Moment hierarchy for the transverse-field Ising antiferromagnet on a six-coordinated hexagonal net, J = (1, 1, 0.4), h = 2.5

Spins 1/2 with Pauli matrices X, Y, Z sit on an infinite six-coordinated hexagonal net. Its 3D cell has six sites (A1 to A6), and A4(0,0,1) is A4 shifted by (0,0,1) cells. Each cell's 18 bonds form three symmetry classes:
class 1, J₁ = 1: A1–A4(0,0,1), A1–A6, A2–A4, A2–A5(0,0,1), A3–A5, A3–A6(0,0,1) (making chains)
class 2, J₂ = 1: A1–A2(0,1,0), A1–A3(1,1,0), A2–A3(1,0,0), A4–A5(1,1,0), A4–A6(1,0,0), A5–A6(0,−1,0) (making triangles)
class 3, J₃ = 0.4: A1–A2, A1–A3, A2–A3, A4–A5, A4–A6, A5–A6 (making triangles)
H = Σ J ZᵢZⱼ − h Σ Xᵢ counts each bond once, with h = 2.5. Bound the ground-state energy per site, e.

Bounds and proved ranges are rounded outwards (lower ends down, upper ends up), and a tiny safety margin can shift even round values. Gaps and percentages come from the printed numbers.

Let z₁, z₂, z₃ be the means of ⟨ZZ⟩ over each class and x that of ⟨X⟩ over the sites. Then e = z₁ + z₂ + 0.4 z₃ − 2.5 x. A site's X term anticommutes with its half of its bonds, of norm 2.4. Their squares add, so e ≥ −√(2.5² + 2.4²) ≥ −3.4656.

Any state bounds e from above. These repeat a unit along the given cell vectors, perhaps with commuting or disjoint gates on top, so that interval arithmetic can evaluate them on the infinite lattice.
optimized unit | repeated by | e ≤
18 unentangled spins | (1,0,0) (0,1,0) (0,0,3) | −2.5829
18 spins with 54 commuting gates exp(−iθSᶻSᶻ), one a bond, in local axes | (1,0,0) (0,1,0) (0,0,3) | −2.6856
two 9-site clusters | (1,0,0) (0,1,0) (0,0,3) | −2.6339
one 15-site and one 9-site cluster joined by three 4-site and four 3-site gates | (2,2,0) (1,0,1) (0,1,1) | −2.6817

The matrix ⟨P†Q⟩ over any list of operators is positive semidefinite in every state. A ground state averaged over symmetries keeps its energy, so entries can be equated under translations and 12 point operations, and many vanish or coincide by spin symmetries and time reversal. Optimizing over the remaining entries, or moments, is a semidefinite program, whose dual certificate is verified in interval arithmetic. The list is centred on A1, with 1 included, and reach is the sum of an operator's sites' distances from the centre, in bonds. For example, with A1, A6, A2(0,1,0), A2 as sites 0 to 3, the matrix's real part includes
P \ Q | Z₀ | Z₁ | Z₂ | Z₃ | iY₀
Z₀ | 1 | z₁ | z₂ | z₃ | x
Z₁ | z₁ | 1 | ⟨Z₁Z₂⟩ | ⟨Z₁Z₃⟩ | 0
Z₂ | z₂ | ⟨Z₁Z₂⟩ | 1 | ⟨Z₂Z₃⟩ | 0
Z₃ | z₃ | ⟨Z₁Z₃⟩ | ⟨Z₂Z₃⟩ | 1 | 0
iY₀ | x | 0 | 0 | 0 | 1

rung | operators added (how many) | moments | e ≥ | relative gap to −2.6856 | uncertified z₁, z₂, z₃, x | seconds
1 | X, Y, Z to reach 1 (21); H's own bond strings to reach 1 (6) | 46 | −2.8355 | 5.6% | −0.46, −0.26, −0.22, 0.81 | <0.1
2 | X, Y, Z to reach 2 (87); H's own bond strings to reach 4 (50) | 595 | −2.7544 | 2.6% | −0.39, −0.23, −0.18, 0.82 | 0.3
3 | other Pauli strings on bonds to reach 2 (64) | 1267 | −2.7362 | 1.9% | −0.34, −0.20, −0.16, 0.85 | 1
4 | X, Y, Z to reach 3 (249); H's own bond strings to reach 6 (172) | 4092 | −2.7215 | 1.3% | −0.32, −0.19, −0.14, 0.86 | 31

Starting from rung 3's −2.7362, each group of operators is either dropped or extended by one shell, and the extensions' gains were used to choose rung 4:
operators | e ≥ if dropped | next reach (how many) | moments | e ≥ if extended
X, Y, Z | −2.8009 | 3 (249) | 2485 | −2.7215
H's own bond strings | −2.7372 | 5 (124) | 2198 | −2.7362
other Pauli strings on bonds | −2.7544 | not run | – | –
Dropping X, Y, Z costs most, 0.0647 or 128% of that rung's gap. Of the extensions that were run, that of X, Y, Z gains most, 0.0147 or 29% of that rung's gap.

Rung 4 raises the −3.4656 found by hand to −2.7215, with a separate certificate that isn't printed. So −2.7215 ≤ e ≤ −2.6856, which is 0.1027 to 0.1386 below the unentangled state's −2.5829. Minimizing and maximizing a mean under rung 3 and e ≤ −2.6856 bounds it too.
symmetry-averaged mean | rung 4, uncertified | best trial state | proved range
z₁ | −0.318 | −0.232 | −0.561 to −0.116
z₂ | −0.192 | −0.156 | −0.287 to −0.071
z₃ | −0.143 | −0.094 | not run
x | 0.862 | 0.904 | 0.703 to 0.965
ZZ on A1–A4 (2 steps) | 0.103 | not run | −0.122 to 0.353
ZZ on A1–A5 (2 steps) | 0.114 | not run | −0.113 to 0.357
ZZ on A1–A6(1,0,0) (3 steps) | −0.163 | not run | −0.508 to 0.120
ZZ on A1–A1(1,0,0) (3 steps) | 0.147 | not run | not run
ZZ on A1–A2(0,1,1) (4 steps) | 0.168 | not run | not run

At other values of h, rung 3 and a state with commuting gates, its repeating unit and angles chosen afresh for each row, give these bounds, beside the rung's uncertified means:
h | e ≥ | e ≤ | relative gap | z₁ | z₂ | z₃ | x | ZZ on A1–A4
1 | −1.7108 | −1.6730 | 2.3% | −0.78 | −0.32 | −0.31 | 0.49 | 0.31
1.5 | −1.9931 | −1.9297 | 3.3% | −0.64 | −0.29 | −0.28 | 0.63 | 0.27
2 | −2.3373 | −2.2709 | 2.9% | −0.50 | −0.26 | −0.23 | 0.74 | 0.21
3 | −3.1833 | −3.1579 | 0.80% | −0.22 | −0.15 | −0.10 | 0.92 | 0.06
3.5 | −3.6531 | −3.6385 | 0.40% | −0.17 | −0.13 | −0.07 | 0.95 | 0.04
4.5 | −4.6174 | −4.6108 | 0.14% | −0.12 | −0.10 | −0.05 | 0.97 | 0.02